Low levels of a Cornell potential with a softened coupling for bottomonium, bounded by tangent power laws

In the continuum in three dimensions, H = −0.2∇² + V(r), in GeV and GeV⁻¹, for two quarks of mass 5, with V(r) = −0.6(1 − e^(−4r))/r + 0.16r. A level (n,ℓ) has n radial nodes and angular momentum ℓ. Bound (0,0), (0,1), (1,0), (1,1), (2,0), (1,2), (0,4), (1,3) and (3,0), with errors relative to each level's kinetic energy.

Bounds are rounded outwards (lower ones down, upper ones up). Errors and gaps come from the printed numbers.

Here V′ = 0.6/r² + 0.16 + (−0.6/r² − 2.4/r)e^(−4r) is positive, and V″ = 1.2(1 + 4r + 8r²)e^(−4r)/r³ − 1.2/r³. If V is a convex function of h(r), each tangent c + a h lies below V and bounds every level from below, by min–max. Concavity gives upper bounds. Any contact radius t is valid. The tables round the best t, and give the tangent's a and c, the level in the potential a h, and the bound that results. Errors are measured from the middle of the node count's intervals, in the last table.

For h = −1/r, rV″ + 2V′ = 0.32 + 9.6e^(−4r) is positive, so V is convex in h. Then a = 0.6 + 0.16t² + (−0.6 − 2.4t)e^(−4t) and c = 0.32t − 2.4e^(−4t). The Coulomb levels give E ≥ c − 1.25a²/N², with N = n + ℓ + 1. This is best where t³V′ = 0.04t(15 + 4t²) − 0.6t(1 + 4t)e^(−4t) equals 0.4N².
level | N | t | a | c | level of a h | lower | error
(0,0) | 1 | 0.72 | 0.55226 | 0.0957 | −0.3812 | −0.286 | 37%
(0,1) | 2 | 1.6 | 1.0022 | 0.5080 | −0.3139 | 0.194 | 18%
(1,0) | 2 | 1.6 | 1.0022 | 0.5080 | −0.3139 | 0.194 | 54%
(1,1) | 3 | 2.4 | 1.5212 | 0.7678 | −0.3214 | 0.446 | 41%
(2,0) | 3 | 2.4 | 1.5212 | 0.7678 | −0.3214 | 0.446 | 65%
(1,2) | 4 | 3.1 | 2.1376 | 0.9920 | −0.3570 | 0.635 | 36%
(0,4) | 5 | 3.7 | 2.7904 | 1.1840 | −0.3893 | 0.794 | 12%
(1,3) | 5 | 3.7 | 2.7904 | 1.1840 | −0.3893 | 0.794 | 32%
(3,0) | 4 | 3.1 | 2.1376 | 0.9920 | −0.3570 | 0.635 | 72%

For h = r², rV″ − V′ = −1.8/r² − 0.16 + (1.8/r² + 7.2/r + 9.6)e^(−4r) is negative, so V is concave in h. Then a = 0.02(15 + 4t²)/t³ − 0.3(1 + 4t)e^(−4t)/t³ and c = −0.9/t + 0.08t + (0.9/t + 1.2)e^(−4t). The oscillator gives E ≤ c + M√(0.2a), with M = 4n + 2ℓ + 3. This is best where t³V′ = 0.04t(15 + 4t²) − 0.6t(1 + 4t)e^(−4t) equals 0.1M².
level | M | t | a | c | level of a h | upper | error
(0,0) | 3 | 1.15 | 0.2557 | −0.6707 | 0.6784 | 0.008 | 47%
(0,1) | 5 | 2 | 0.077387 | −0.2894 | 0.6220 | 0.333 | 24%
(1,0) | 7 | 2.7 | 0.04487 | −0.1173 | 0.6631 | 0.546 | 49%
(1,1) | 9 | 3.4 | 0.03116 | 0.0073 | 0.7105 | 0.718 | 33%
(2,0) | 11 | 3.9 | 0.02557 | 0.0812 | 0.7866 | 0.868 | 42%
(1,2) | 11 | 3.9 | 0.02557 | 0.0812 | 0.7866 | 0.868 | 23%
(0,4) | 11 | 3.9 | 0.02557 | 0.0812 | 0.7866 | 0.868 | 7.3%
(1,3) | 13 | 4.5 | 0.02107 | 0.1600 | 0.8439 | 1.004 | 18%
(3,0) | 15 | 5 | 0.01840 | 0.2200 | 0.9099 | 1.130 | 38%

For h = −1/√r, rV″ + 3V′/2 = −0.3/r² + 0.24 + (0.3/r² + 1.2/r + 9.6)e^(−4r) is positive, so V is convex in h. Then a = 0.08(15 + 4t²)/√t − 1.2(1 + 4t)e^(−4t)/√t and c = 0.6/t + 0.48t + (−0.6/t − 4.8)e^(−4t). By scaling, E ≥ c + 0.2ε(5a)^(4/3), where ε is a node-count bound for −∇² − 1/√r.
level | ε | t | a | c | level of a h | lower | error
(0,0) | −0.43805 | 0.82 | 1.34937 | 0.9172 | −1.1169 | −0.200 | 13%
(0,1) | −0.28662 | 1.7 | 1.6217 | 1.1632 | −0.9338 | 0.229 | 7.4%
(1,0) | −0.26321 | 1.93 | 1.7184 | 1.2350 | −0.9264 | 0.308 | 21%
(1,1) | −0.20981 | 2.7 | 2.1498 | 1.5181 | −0.9954 | 0.522 | 20%
(2,0) | −0.19756 | 2.9 | 2.2849 | 1.5989 | −1.0167 | 0.582 | 30%
(1,2) | −0.17682 | 3.3 | 2.5789 | 1.7658 | −1.0693 | 0.696 | 20%
(0,4) | −0.15918 | 3.7 | 2.9013 | 1.9382 | −1.1263 | 0.811 | 7.3%
(1,3) | −0.15424 | 3.9 | 3.07224 | 2.0258 | −1.1780 | 0.847 | 19%
(3,0) | −0.16171 | 3.7 | 2.90132 | 1.93816 | −1.14425 | 0.793 | 37%

For h = r, V″ = 1.2(1 + 4r + 8r²)e^(−4r)/r³ − 1.2/r³ is negative, so V is concave in h. Then a = 0.6/t² + 0.16 + (−0.6/t² − 2.4/t)e^(−4t) and c = (1.2/t + 2.4)e^(−4t) − 1.2/t. By scaling, E ≤ c + 0.2ε(5a)^(2/3), where ε is a node-count bound for −∇² + r.
level | ε | t | a | c | level of a h | upper | error
(0,0) | 2.3382 | 1.04 | 0.670058 | −1.0984 | 1.0470 | −0.051 | 30%
(0,1) | 3.3613 | 1.91 | 0.3238 | −0.6268 | 0.9269 | 0.301 | 15%
(1,0) | 4.088 | 2.5 | 0.25595 | −0.4799 | 0.9637 | 0.484 | 31%
(1,1) | 4.8845 | 3.2 | 0.21859 | −0.3750 | 1.0365 | 0.662 | 18%
(2,0) | 5.5206 | 3.7 | 0.20383 | −0.3243 | 1.1182 | 0.794 | 24%
(1,2) | 5.6298 | 3.7 | 0.20383 | −0.3243 | 1.1403 | 0.816 | 10%
(0,4) | 5.7945 | 3.9 | 0.199448 | −0.30769 | 1.15677 | 0.8491 | 2.4%
(1,3) | 6.3322 | 4.3 | 0.19245 | −0.2791 | 1.2344 | 0.956 | 6.7%
(3,0) | 6.7868 | 4.6 | 0.188355 | −0.2609 | 1.3041 | 1.044 | 19%

A validated node count gives the true levels. They are shown with the gap between the best bounds above, the uncertified kinetic energy and mean radius, and the local power 1 + rV″/V′ there:
level | E between | envelope gap | ⟨T⟩ | ⟨r⟩ | power
(0,0) | −0.1557 and −0.1556 | 42% | 0.351 | 1.05 | −0.30
(0,1) | 0.2533 and 0.2534 | 22% | 0.327 | 1.87 | −0.02
(1,0) | 0.3791 and 0.3792 | 52% | 0.341 | 2.41 | 0.22
(1,1) | 0.5970 and 0.5971 | 38% | 0.370 | 3.06 | 0.43
(2,0) | 0.7010 and 0.7011 | 54% | 0.393 | 3.53 | 0.54
(1,2) | 0.7755 and 0.7756 | 30% | 0.395 | 3.67 | 0.56
(0,4) | 0.83961 and 0.83962 | 9.8% | 0.390 | 3.84 | 0.59
(1,3) | 0.9278 and 0.9279 | 26% | 0.423 | 4.22 | 0.65
(3,0) | 0.9591 and 0.9592 | 56% | 0.452 | 4.50 | 0.69

Of the eight steps between these levels in order of energy, the envelopes prove (0,0) < (0,1), (0,1) < (1,0) and (1,0) < (1,1). Convexity in −1/r itself (Baumgartner–Grosse–Martin) puts (1,0) above (0,1), (2,0) above (1,1) and (1,3) above (0,4), in fact by 0.13, 0.10 and 0.088. Concavity in r² puts (2,0) below (1,2) and (1,2) below (0,4), in fact by 0.075 and 0.064.